Weighted clusters for the spin-1/2 Heisenberg model on a bond-depleted triangular lattice, J = (0.5, 0.5, 1)

Spins 1/2 sit on an infinite triangular lattice with 1/9 of its bonds removed. Its 2D cell has three sites (A, B1, B2), and B2(−1,0) is B2 shifted by (−1,0) cells. Each cell's eight bonds form three symmetry classes:
class 1, J₁ = 0.5: A–B1, A–B2(−1,0) (making three-site paths)
class 2, J₂ = 0.5: A–B1(−1,0), A–B1(−1,1), A–B2, A–B2(0,−1) (making one-dimensional strands)
class 3, J₃ = 1: B1–B2, B1–B2(0,−1) (making chains)
H = Σ J Sᵢ·Sⱼ counts each bond once, with ħ = 1. Bound the ground-state energy per site, e.

Bounds are rounded outwards (lower ones down, upper ones up). Unless stated otherwise, gaps and percentages come from the printed numbers.

Let c₁, c₂, c₃ be the means of ⟨S·S⟩ over each class. Then e = (1/3)c₁ + (2/3)c₂ + (2/3)c₃. Adding angular momenta shows 2c₂ + 2c₃ ≥ −3/2 on a four-arm star (B1, B2, A(1,0), B2(0,−1), A(1,−1)) and c₁ + c₂ + c₃ ≥ −3/4 on a triangle (A, B1, B2). Multiplying by 1/6 and 1/3 and summing gives e ≥ −0.5000.

Any state bounds e from above. These repeat a unit along the given cell vectors, perhaps with commuting or disjoint gates on top, so that interval arithmetic can evaluate them on the infinite lattice.
optimized unit | repeated by | e ≤
six unentangled spins | (2,−1) (0,1) | −0.25 + 10⁻⁶
six spins with 16 commuting gates exp(−iθSᶻSᶻ), one a bond, in local axes | (2,−1) (0,1) | −0.3612
two 12-site clusters | (2,0) (2,−4) | −0.3543
two 12-site clusters joined by five 4-site gates | (2,0) (2,−4) | −0.3776

For Anderson's cluster bound, spread one cell's total couplings, 1 for c₁, 2 for c₂ and 2 for c₃, over the matching terms in a cluster, to make an operator W. Averaged over its symmetry copies, ⟨W⟩ = 3e in the ground state, so e ≥ λ/3 for its lowest eigenvalue λ. The weights can be tuned, and other terms added with weights that cancel over equivalent places, since neither changes that average. These are six of 48 clusters tried with tuned weights, each the best trade-off of bound and simplicity in its size range, except V, picked as a weaker contrast:
I, B1 with four of its five neighbours: B1, A(1,0), A(1,−1), B2, B2(0,−1)
II, a class-2 square with four of its ten neighbours: A, B2, A(0,1), B1(−1,1), B1, B1(0,1), B2(−1,0), B2(−1,1)
III, B1 with its five neighbours and five further sites: B1, A, A(1,0), A(1,−1), B2(1,−1), B2, B2(0,−1), B1(0,1), B1(0,−1), A(0,1), A(0,−1)
IV, B1 with its five neighbours and six further sites: B1, A, A(1,0), A(1,−1), B2(1,−1), B2(−1,0), B2, B2(0,−1), B1(0,1), B1(0,−1), A(0,1), A(0,−1)
V, A with its six neighbours and six further sites: A, B1, B2(−1,0), B2, B1(−1,0), B2(0,−1), B1(−1,1), A(0,1), A(0,−1), A(1,0), A(−1,0), A(1,−1), A(−1,1)
VI, a class-2 square with its ten neighbours and two further sites: A, B2, A(0,1), B1(−1,1), A(1,0), A(−1,1), B1(−1,0), B2(0,1), B2(0,−1), B1(−1,2), A(0,−1), A(0,2), B1, B1(0,1), B2(−1,0), B2(−1,1)

The table has certified lower bounds on e, with the number of free weights in brackets. The gap is from a row's best bound to the best trial state's energy, relative to that energy's magnitude, 0.3776.
cluster | sites | bonds by class | equal weights | tuned weights | added pair terms | added four-site terms | gap | seconds
I | 5 | 2+2+2 | −0.4167 | none free | none free | none free | 10% | <0.1
II | 8 | 4+4+4 | −0.4167 | none free | none free | none free | 10% | <0.1
III | 11 | 5+10+4 | −0.4613 | −0.4079 (7) | −0.4045 (13) | −0.4034 (109) | 6.8% | 19
IV | 12 | 6+10+4 | −0.4988 | −0.4079 (8) | −0.4045 (16) | not run | 7.1% | 1
V | 13 | 6+12+4 | −0.4641 | −0.4167 (3) | −0.4166 (6) | not run | 10% | 1
VI | 16 | 6+16+8 | −0.4422 | −0.4127 (5) | −0.4078 (12) | not run | 8.0% | 23
On III, tuned weights close 64% of the gap from −0.4613, added pair terms 4.1% and added four-site terms 1.3%. The 11 sites of III beat the 13 of V by 0.0132.

Number the sites of III from 1 to 11. Each row's terms share its weight evenly.
for | terms | equal weight | mean in a ground state of that W | tuned weight
c₁ | 1–2 | 0.2 | 0.155 | 0.35
c₁ | 3–6, 4–7 | 0.4 | 0.156 | 0.31
c₁ | 8–10, 9–11 | 0.4 | −0.285 | 0.34
c₂ | 1–3, 1–4 | 0.4 | −0.293 | 0.54
c₂ | 2–6, 2–7 | 0.4 | −0.283 | 0.72
c₂ | 3–5, 4–5 | 0.4 | −0.487 | 0.02
c₂ | 3–8, 4–9 | 0.4 | −0.290 | 0.04
c₂ | 6–10, 7–11 | 0.4 | 0.124 | 0.68
c₃ | 1–6, 1–7 | 1 | −0.377 | 1.31
c₃ | 6–8, 7–9 | 1 | −0.494 | 0.69
Equal weights let c₂ be −0.487 on 3–5 but 0.124 on the equivalent 6–10. Tuning gives these two terms the weights 0.010 and 0.34, and both means become −0.345 in a mixture of the tuned W's lowest states. For total Sᶻ = 1/2, 3/2, 5/2, 7/2, 9/2, W's lowest levels are −1.2238, −1.2238, −1.1945, −1.0704, −0.2615, and no other sector goes below the least of them. With these rounded weights, interval Cholesky factorization proves W ≥ −1.2239, so e ≥ −0.4080. The table's −0.4079 comes from a separate certificate, with the weights tuned to seven decimals.

That optimum still tells apart operators that the lattice makes equivalent. Added terms equalize the sets (a), (b) and (c) in turn, each the best of up to four tried, using four of the six further free weights.
set | added terms | mean just before its turn | weight
(a) | S·S on 3–9, 4–8 | −0.307 | −0.18
(a) | S·S on 6–11, 7–10 | −0.154 | 0.18
(b) | S·S on 1–10, 1–11 | 0.184 | 0.17
(b) | S·S on 2–8, 2–9 | 0.211 | 0.24
(b) | S·S on 3–7, 4–6 | 0.188 | −0.41
(c) | S·S on 2–10, 2–11 | 0.213 | 0.16
(c) | S·S on 3–4 | 0.193 | −0.16
The ten earlier weights are now 0.17, 0.62, 0.21, 0.52, 0.7, 0.02, 0.09, 0.67, 1.23, 0.77. With this rounding, W ≥ −1.2147, so e ≥ −0.4049, a gain of 0.0031. With unrounded weights, the three steps bring 48.8%, 31.6% and 19.6% of the gain. The table's −0.4045 comes from a separate certificate, with all 13 free weights tuned to seven decimals.

The best lower bound is the table's entry for III with added four-site terms, whose certificate isn't printed. So −0.4034 ≤ e ≤ −0.3776, which is 0.1276 to 0.1534 below the unentangled state's −0.25. Diagonalizing 18 sites with periods (2,0) (2,−3) gives an uncertified −0.3979.
uncertified mean | optimum of cluster III | best trial state | difference × coefficient in e
c₁ | 0.1961 | 0.1879 | −0.0027
c₂ | −0.3494 | −0.2780 | 0.0476
c₃ | −0.3537 | −0.3824 | −0.0191
The last column adds up to 0.0258, which is cluster III's gap.

Retuning cluster IV, without added terms, at other values of J₁ gives these bounds, beside its uncertified means:
J₁ | e ≥ | c₁ | c₂ | c₃
−0.1 | −0.4936 | 0.23 | −0.34 | −0.38
0.1 | −0.4636 | 0.22 | −0.34 | −0.38
0.3 | −0.4346 | 0.21 | −0.34 | −0.37
0.7 | −0.3966 | −0.06 | −0.26 | −0.30
0.9 | −0.4297 | −0.37 | −0.12 | −0.20
1.3 | −0.5426 | −0.46 | −0.0002 | −0.22
Used as a trial state at another J₁, the original ground state has energy e + ((2/3)c₁)(J₁ − 0.5), which can't be below that row's bound. Since e ≤ −0.3776, J₁ = 0.7 gives c₁ ≥ (−0.3966 + 0.3776)/(2/15) ≥ −0.143.